Free energy of a four-state model with exclusions on the square lattice

Each site of the infinite square lattice is in one of the states a, b, c, d. Nearest neighbours may not form the pairs ad or bc, in either order. The states have activities (1, 3, 3, 1). Bound κ = lim Z^(1/N), where Z sums these weights on a rectangle of N sites with free boundaries. The free energy per site is −kT ln κ.

Bounds are rounded outwards (lower ones down, upper ones up), and the gaps between them come from the printed numbers.

Let λₙ and μₙ be the growth factors of Z per row on an open strip and on a cylinder, with rows of n sites. Building Z column by column instead uses a matrix S that is symmetric, because the weights are mirror symmetric. Rayleigh's principle for S, with half of a strip as trial vector, gives κ^(n−m) ≥ λₙ/λₘ for odd m < n, and tr Sⁿ gives κⁿ ≤ μₙ for even n (Calkin–Wilf).

Each growth factor is the top eigenvalue of a transfer matrix T. Rows equivalent under spatial symmetry, exchanging b with c or exchanging a with d form one class. Entry (i, j) sums the weights of all rows of class j that can follow one of class i. Rows that are forbidden, or that nothing can follow, are left out.

Strip of 1, on a, b: T = [1 6; 2 3], so λ₁ = 2 + √13 ≈ 5.6056.
Strip of 2, on aa, ab, bb: T = [1 12 18; 1 15 9; 2 12 9] has the characteristic factor x² − 22x − 63, so λ₂ = 11 + 2√46 ≈ 24.565. Closing it changes nothing, so μ₂ = λ₂.
Strip of 3, on aaa, aab, aba, abb, abd, bab, bac, bbb: T = [1 12 6 36 0 18 18 54; 1 9 6 45 6 9 9 27; 1 12 3 18 0 36 36 27; 1 15 3 27 3 18 18 27; 0 12 0 18 3 36 36 27; 1 6 12 36 12 9 0 27; 1 6 12 36 12 0 9 0; 2 12 6 36 6 18 0 27] maps (9, 7, 8, 7, 8, 7, 5, 7) to (987, 780, 864, 756, 855, 747, 540, 765), so 747/7 ≤ λ₃ ≤ 780/7. Numerically, λ₃ ≈ 108.41.
Cylinder of 3, on aaa, aab, abb, bbb: T = [1 18 54 54; 1 15 54 27; 1 18 45 27; 2 18 54 27] maps (24, 18, 17, 19) to (2292, 1725, 1626, 1803), so 1803/19 ≤ μ₃ ≤ 1725/18. Numerically, μ₃ ≈ 95.449.
Strip of 4, on aaaa, aaab, aaba, aabb, aabd, abab, abac, abba, abbb, abbd, abdb, abdc, baab, baac, babb, bacc, bbbb: T = [1 12 12 36 0 36 36 18 108 0 0 0 18 18 108 108 162; 1 9 12 27 6 27 27 18 135 18 18 18 9 9 54 54 81; 1 12 9 27 0 27 27 9 54 0 18 18 18 18 135 135 81; 1 9 9 45 9 18 18 9 81 9 18 18 9 9 81 81 81; 0 6 0 27 9 18 18 0 54 9 27 27 18 18 135 135 81; 1 9 9 18 6 45 36 9 81 9 36 36 9 9 81 54 81; 1 9 9 18 6 36 45 9 54 9 36 36 9 9 54 81 0; 1 12 6 18 0 18 18 9 54 0 18 18 36 36 108 108 81; 1 15 6 27 6 27 18 9 81 9 27 18 18 18 108 54 81; 0 12 0 18 6 18 18 0 54 9 18 18 36 36 108 108 81; 0 6 6 18 9 36 36 9 81 9 45 36 9 9 81 54 81; 0 6 6 18 9 36 36 9 54 9 36 45 9 9 54 81 0; 1 6 12 18 12 18 18 36 108 36 18 18 9 0 54 0 81; 1 6 12 18 12 18 18 36 108 36 18 18 0 9 0 54 0; 1 6 15 27 15 27 18 18 108 18 27 18 9 0 81 0 81; 1 6 15 27 15 18 27 18 54 18 18 27 0 9 0 81 0; 2 12 12 36 12 36 0 18 108 18 36 0 18 0 108 0 81] maps (56, 44, 47, 42, 46, 44, 33, 43, 44, 43, 44, 33, 40, 30, 42, 26, 45) to (26852, 21326, 22454, 20072, 22125, 21266, 15902, 20666, 21155, 20604, 21075, 15711, 19085, 14486, 20120, 12515, 21637), so 15711/33 ≤ λ₄ ≤ 21326/44. Numerically, λ₄ ≈ 480.18.
Cylinder of 4, on aaaa, aaab, aabb, abab, abac, abbb, abdb, abdc, bbbb: T = [1 24 72 36 36 216 0 0 162; 1 21 54 27 27 189 18 18 81; 1 18 63 18 18 162 18 18 81; 1 18 36 45 36 162 36 36 81; 1 18 36 36 45 108 36 36 0; 1 21 54 27 18 189 27 18 81; 0 12 36 36 36 162 45 36 81; 0 12 36 36 36 108 36 45 0; 2 24 72 36 0 216 36 0 81] maps (59, 46, 42, 47, 31, 46, 46, 30, 51) to (25193, 19592, 17888, 19949, 13190, 19727, 19605, 12846, 21661), so 19949/47 ≤ μ₄ ≤ 19727/46. Numerically, μ₄ ≈ 426.91.

Each eigenvalue lies between a Rayleigh quotient and the largest ratio (Tv)ᵢ/vᵢ of a positive vector (Collatz–Wielandt), and what follows uses those enclosures unrounded, or the exact values. The table takes the best m, and gives the least gap so far in ln κ over the estimated entropy, Δ ≈ 0.73 per site. The time at n = 5 includes finding μ₅.
n | m | κ ≥ | κ ≤ | gap/Δ | time
2 | 1 | 4.3822 | 4.9563 | 17% | <0.01 s
3 | 1 | 4.3976 | – | 16% | <0.01 s
4 | 3 | 4.4294 | 4.5456 | 3.5% | <0.01 s
5 | 3 | 4.4346 | – | 3.4% | 0.01 s
6 | 5 | 4.4474 | 4.5010 | 1.6% | 0.05 s
7 | 5 | 4.4501 | – | 1.6% | 0.05 s
8 | 7 | 4.4573 | 4.4890 | 0.97% | 2 s
9 | 7 | 4.4590 | – | 0.92% | 2 s

The trial vector may also weight the states a, b, c, d along each side of the strip: (6, 3, 7, 6) lifts λ₂/λ₁ from 4.3822 to 4.4784, and (2, 2, 1, 2) lifts √(λ₅/λ₃) from 4.4346 to 4.4792.

Altogether 4.4792 ≤ κ ≤ 4.4890, so 1.4994 ≤ ln κ ≤ 1.5017. With all weights raised to the powers 1 ∓ 0.2, μ₈ gives κ ≤ 3.8637 and κ ≤ 5.2667. As ln κ is convex in that power, chords to κ ≥ 4.4792 bound its slope, the mean log weight per site: 0.739 ≤ ⟨ln w⟩ ≤ 0.810. So the entropy has 0.689 ≤ ln κ − ⟨ln w⟩ ≤ 0.763.